Model of an ion on its second red and first blue sidebands with a Kerr term: bounds on ⟨a†a⟩

A doublet (σz = ±1, σ₊ = σ₋† = |↑⟩⟨↓|) couples to an untruncated oscillator a. In units of a's quantum,
H = a†a + 0.1σz + 0.2a†²a² + 0.3(a²σ₊ + a†²σ₋) + 1.5(a†σ₊ + aσ₋).
Enclose ⟨a†a⟩ in the lowest of the states that H connects to |0,↓⟩ (no quanta).

Bounds are rounded outwards (lower ones down, upper ones up), and pivots are rounded down. Widths come from the printed numbers.

a²σ₊ annihilates |0,↓⟩, and a†σ₊ and a†²σ₋ alternately generate |0,↓⟩, |1,↑⟩, |3,↓⟩, |4,↑⟩, |6,↓⟩, …. In this chain d(n) = ⟨n|H|n⟩ and β(n) = ⟨n−1|H|n⟩², counting sites from 0.
|3j,↓⟩: d(2j) = 3j − 0.1 + 0.2(3j)(3j−1) = 1.8j² + 2.4j − 0.1, β(2j) = 0.09(3j)(3j−1).
|3j+1,↑⟩: d(2j+1) = (3j+1) + 0.1 + 0.2(3j+1)(3j) = 1.8j² + 3.6j + 1.1, β(2j+1) = 2.25(3j+1).
Thus d = −0.1, 1.1, 4.1, 6.5, 11.9, 15.5, 23.3, 28.1, … and β = 0, 2.25, 0.54, 9, 2.7, 15.75, 6.48, 22.5, ….

The lowest state is a trial state for H + εa†a, whose lowest level therefore obeys E(ε) ≤ E(0) + ε⟨a†a⟩. So E(0) is needed from above, and E(±ε) from below. The state ψ = (200, −141, 26, −10, 1) has Σψ² = 60658 and Σdψ² = −4000 + 21869.1 + 2771.6 + 650 + 11.9 = 21302.6, and the links subtract 2(28200√2.25 + 3666√0.54 + 260√9 + 10√2.7) ≥ 91580.7, so ⟨H⟩ ≤ (21302.6 − 91580.7)/60658 ≤ −1.1585. Its own value of a†a, (19881 + 2028 + 400 + 6)/60658 ≈ 0.368, is no bound.

For ε = 0.05, d(2j) = 1.8j² + 2.55j − 0.1 and d(2j+1) = 1.8j² + 3.75j + 1.15. For any weight q > 0, a link can lower the energy by at most qψ(n)² + (β/q)ψ(n−1)², by a completed square. So H ≥ diag R, with R(n) = d(n) − q(n) − β(n+1)/q(n+1) and q(0) = 0. The weights q(2j) = 1.5(3j) and q(2j+1) = 1.5(3j+1) give
R(2j) = 1.8j² + 2.55j − 0.1 − 1.5(3j) − 1.5 = 1.8j² − 1.95j − 1.6,
R(2j+1) = 1.8j² + 3.75j + 1.15 − 1.5(3j+1) − 0.06(3j+2) = 1.8j² − 0.93j − 0.47.
Beyond site 4, R(n) ≥ R(5) = 4.87 ≥ x = −1.1407, so there the pivots of H − x, eliminated inwards by p(n) = d(n) − x − β(n+1)/p(n+1), are at least q(n). From q(5) = 10.5, rounding down:
p(4): 13.3407 − 15.75/10.5 → 11.8407
p(3): 7.8407 − 2.7/11.8407 → 7.6126
p(2): 5.3907 − 9/7.6126 → 4.2084
p(1): 2.2907 − 0.54/4.2084 → 2.1623
p(0): 1.0407 − 2.25/2.1623 → 0.0001
All are positive, so E(0.05) ≥ −1.1407.

For ε = −0.05, d(2j) = 1.8j² + 2.25j − 0.1 and d(2j+1) = 1.8j² + 3.45j + 1.05. The same q gives R(2j) = 1.8j² − 2.25j − 1.6 and R(2j+1) = 1.8j² − 1.23j − 0.57. Beyond site 4, R(n) ≥ R(5) = 4.17 ≥ x = −1.1775, and from q(5) = 10.5:
p(4): 12.7775 − 15.75/10.5 → 11.2775
p(3): 7.4775 − 2.7/11.2775 → 7.238
p(2): 5.1275 − 9/7.238 → 3.884
p(1): 2.2275 − 0.54/3.884 → 2.0884
p(0): 1.0775 − 2.25/2.0884 → 0.0001
So E(−0.05) ≥ −1.1775.

Hence ⟨a†a⟩ ≥ (−1.1407 + 1.1585)/0.05 = 0.356 and ⟨a†a⟩ ≤ (−1.1585 + 1.1775)/0.05 = 0.38. With more digits in the energies, and ⟨a†a⟩ ≈ 0.368 as the scale:
last site kept | ε | lower | upper | width/⟨a†a⟩
2 | ±0.1 | 0.22 | 0.52 | 0.82
2 | ±0.01 | −0.98 | 1.72 | 7.3
2 | ±0.001 | −13.1 | 13.9 | 73
4 | ±0.1 | 0.356 | 0.381 | 0.068
4 | ±0.01 | 0.362 | 0.374 | 0.033
4 | ±0.001 | 0.320 | 0.416 | 0.26
7 | ±0.1 | 0.356 | 0.381 | 0.068
7 | ±0.01 | 0.3668 | 0.3692 | 0.0065
7 | ±0.001 | 0.36789 | 0.36814 | 6.8e-4

The curvature −E″(0) ≈ 0.23 adds about 0.23|ε| to the width at small ε, while errors in the energies are divided by |ε|. From the row with last site 7 and ε = ±0.001, 0.36789 ≤ ⟨a†a⟩ ≤ 0.36814.